Moment hierarchy for the spin-1/2 Heisenberg model on the doubly decorated square lattice, J = (1, 1)

Spins 1/2 sit on the infinite square lattice with two extra sites in a row on every bond. Its 2D cell has five sites (A, B1 to B4), and B2(−1,0) is B2 shifted by (−1,0) cells. Each cell's six bonds form two symmetry classes:
class 1, J₁ = 1: A–B1, A–B2, A–B3, A–B4 (making four-arm stars)
class 2, J₂ = 1: B1–B2(−1,0), B3–B4(0,−1) (making dimers)
H = Σ J Sᵢ·Sⱼ counts each bond once, with ħ = 1. Bound the ground-state energy per site, e.

Bounds and proved ranges are rounded outwards (lower ends down, upper ends up), and a tiny safety margin can shift even round values. Gaps and percentages come from the printed numbers.

Let c₁, c₂ be the means of ⟨S·S⟩ over each class. Then e = 0.8 c₁ + 0.4 c₂. Squares give a first bound. Their four-spin terms cancel by S×S = iS, and an unbonded pair is given its extreme S·S.
Let S be A's spin, and L₁ the sum over B1, B2, B3, B4. For U = −3S − 0.5 L₁ + iS×L₁ and V = 1.5 + S·L₁,
  0 ≤ U†·U + V² = 9 + 10S·L₁ + L₁².
On average S·L₁ = 4c₁ and L₁² ≤ 6, so 40c₁ ≥ −15.
Let S be B1's spin, and L₁ the spin of A and L₂ the spin of B2(−1,0). For U = −1.8 S − 0.4 L₁ − 0.5 L₂ + iS×(0.7 L₁ + L₂) and V = 0.9 + S·(0.7 L₁ + L₂),
  0 ≤ U†·U + V² = 3.24 + 4.17 S·L₁ + 5.2 S·L₂ + 0.5275 L₁² + 1.45 L₁·L₂ + L₂².
On average S·L₁ = c₁, S·L₂ = c₂, L₁² = 0.75, L₁·L₂ ≤ 0.25 and L₂² = 0.75, so 4.17 c₁ + 5.2 c₂ ≥ −4.748125.
Multiplying by 0.01198 and 1/13 and adding gives e ≥ −0.54495 + R, with the remainder R = 0.00004 c₁ (rounded away from zero). Since c₁ ≥ −3/4, R ≥ −0.00003. So e ≥ −0.5450.

Any state bounds e from above. These repeat a unit along the given cell vectors, perhaps with commuting or disjoint gates on top, so that interval arithmetic can evaluate them on the infinite lattice.
optimized unit | repeated by | e ≤
ten unentangled spins | (1,1) (1,−1) | −0.3 + 10⁻⁶
ten spins with 12 commuting gates exp(−iθSᶻSᶻ), one a bond, in local axes | (1,1) (1,−1) | −0.4454
one 16-site and one 4-site cluster | (2,−2) (1,1) | −0.4358
one 10-site cluster joined by two 4-site and one 2-site gate | (1,1) (1,−1) | −0.4661

The matrix ⟨P†Q⟩ over any list of operators is positive semidefinite in every state. A ground state averaged over symmetries keeps its energy, so entries can be equated under translations and 8 point operations, and many vanish or coincide by spin symmetries and time reversal. Optimizing over the remaining entries, or moments, is a semidefinite program, whose dual certificate is verified in interval arithmetic. Lists are centred on A and B1, with 1 included, and reach is the sum of an operator's sites' distances from the centre, in bonds. For example, with A, B1, B2 as sites 0 to 2, the matrix's real part, summed over components, includes
P \ Q | S₀ | S₁ | S₂ | iS₀×S₁ | iS₀×S₂
S₀ | 3/4 | c₁ | c₁ | −c₁ | −c₁
S₁ | c₁ | 3/4 | ⟨S₁·S₂⟩ | c₁ | 0
S₂ | c₁ | ⟨S₁·S₂⟩ | 3/4 | 0 | c₁
iS₀×S₁ | −c₁ | c₁ | 0 | 3/8 − (1/2)c₁ | (1/2)⟨S₁·S₂⟩
iS₀×S₂ | −c₁ | 0 | c₁ | (1/2)⟨S₁·S₂⟩ | 3/8 − (1/2)c₁

rung | operators added (how many at each centre) | moments | e ≥ | relative gap to −0.4661 | uncertified c₁, c₂ | seconds
1 | Sᵢ to reach 1 (5+3) | 5 | −0.9001 | 93% | −0.75, −0.75 | <0.1
2 | Sᵢ to reach 8 (85+77) | 134 | −0.9001 | 93% | −0.75, −0.75 | 0.1
3 | Sᵢ·Sⱼ on bonds to reach 13 (68+62) | 256 | −0.6543 | 40% | −0.50, −0.64 | 0.3
4 | Sᵢ×Sⱼ on bonds to reach 13 (68+62) | 500 | −0.5061 | 8.6% | −0.35, −0.56 | 1
5 | rank-2 SᵢSⱼ on bonds to reach 13 (68+62) | 500 | −0.5061 | 8.6% | −0.35, −0.56 | 1
6 | products of spins two steps apart to reach 4 (42+42) | 968 | −0.4976 | 6.8% | −0.34, −0.57 | 2
7 | three-spin products to reach 5 (40+32) | 1349 | −0.4879 | 4.7% | −0.33, −0.56 | 4
8 | Sᵢ·Sⱼ on bonds to reach 15 (88+82); Sᵢ×Sⱼ on bonds to reach 15 (88+82); rank-2 SᵢSⱼ on bonds to reach 15 (88+82); products of spins two steps apart to reach 12 (282+267); three-spin products to reach 12 (200+140) | 4461 | −0.4865 | 4.4% | −0.33, −0.56 | 73
Rank 2 is the symmetric traceless part of the tensor product, and pairs two steps apart get all three products. Three-spin products live on connected triples, as Sᵢ(Sⱼ·Sₖ) and Sᵢ·(Sⱼ×Sₖ). The levels of a two-arm star require c₁ + c₂ ≥ −1, but rungs 1, 2 and 3 have −1.50, −1.50 and −1.14. Rung 4 has −0.91.

Starting from rung 7's −0.4879, each group of operators is either dropped or extended by one shell, and the extensions' gains were used to choose rung 8:
operators | e ≥ if dropped | next reach (how many) | moments | e ≥ if extended
Sᵢ | −0.4896 | not run | – | –
Sᵢ·Sⱼ on bonds | −0.4881 | 15 (88+82) | 1419 | −0.4879
Sᵢ×Sⱼ on bonds | −0.4930 | 15 (88+82) | 1488 | −0.4877
rank-2 SᵢSⱼ on bonds | −0.4879 | 15 (88+82) | 1558 | −0.4879
products of spins two steps apart | −0.4890 | 6 (78+69) | 1559 | −0.4877
three-spin products | −0.4976 | 6 (56+56) | 1668 | −0.4875
Dropping three-spin products costs most, 0.0097 or 44% of that rung's gap. Of the extensions that were run, that of three-spin products gains most, 0.0004 or 1.8% of that rung's gap. Adding Sᵢ·Sⱼ on bonds gained 0.2458 at first, but only 0.0002 of that is lost by dropping them now.

Rung 8 raises the −0.5450 worked out above to −0.4865, with a separate certificate that isn't printed. So −0.4865 ≤ e ≤ −0.4661, which is 0.1661 to 0.1865 below the unentangled state's −0.3. Quantum Monte Carlo on 980 sites at temperature 1/40 gives an uncertified −0.4730 ± 0.0001, 66% of the way from the lower bound to the upper. Minimizing and maximizing a mean under rung 7 and e ≤ −0.4661 bounds it too.
symmetry-averaged mean | rung 8, uncertified | best trial state | proved range
c₁ | −0.327 | −0.310 | −0.364 to −0.254
c₂ | −0.562 | −0.545 | −0.656 to −0.437
S·S on A–B1(1,0) (2 steps) | 0.186 | not run | 0.109 to 0.226
S·S on A–A(1,0) (3 steps) | −0.158 | not run | −0.346 to 0.054
S·S on A–B1(0,1) (4 steps) | 0.128 | not run | −0.081 to 0.229
S·S on A–B1(−1,0) (4 steps) | 0.126 | not run | ≥ −0.109

At other values of J₂, rung 7 and a state with commuting gates, its repeating unit and angles chosen afresh for each row, give these bounds, beside the rung's uncertified means:
J₂ | e ≥ | e ≤ | relative gap | c₁ | c₂ | S·S on A–B1(1,0)
0.25 | −0.3352 | −0.3212 | 4.4% | −0.37 | −0.41 | 0.20
0.5 | −0.3813 | −0.3549 | 7.4% | −0.35 | −0.50 | 0.19
0.75 | −0.4330 | −0.3967 | 9.2% | −0.34 | −0.54 | 0.19
1.25 | −0.5454 | −0.4997 | 9.1% | −0.32 | −0.59 | 0.19
1.5 | −0.6051 | −0.5582 | 8.4% | −0.30 | −0.61 | 0.19
2 | −0.7296 | −0.6842 | 6.6% | −0.27 | −0.64 | 0.18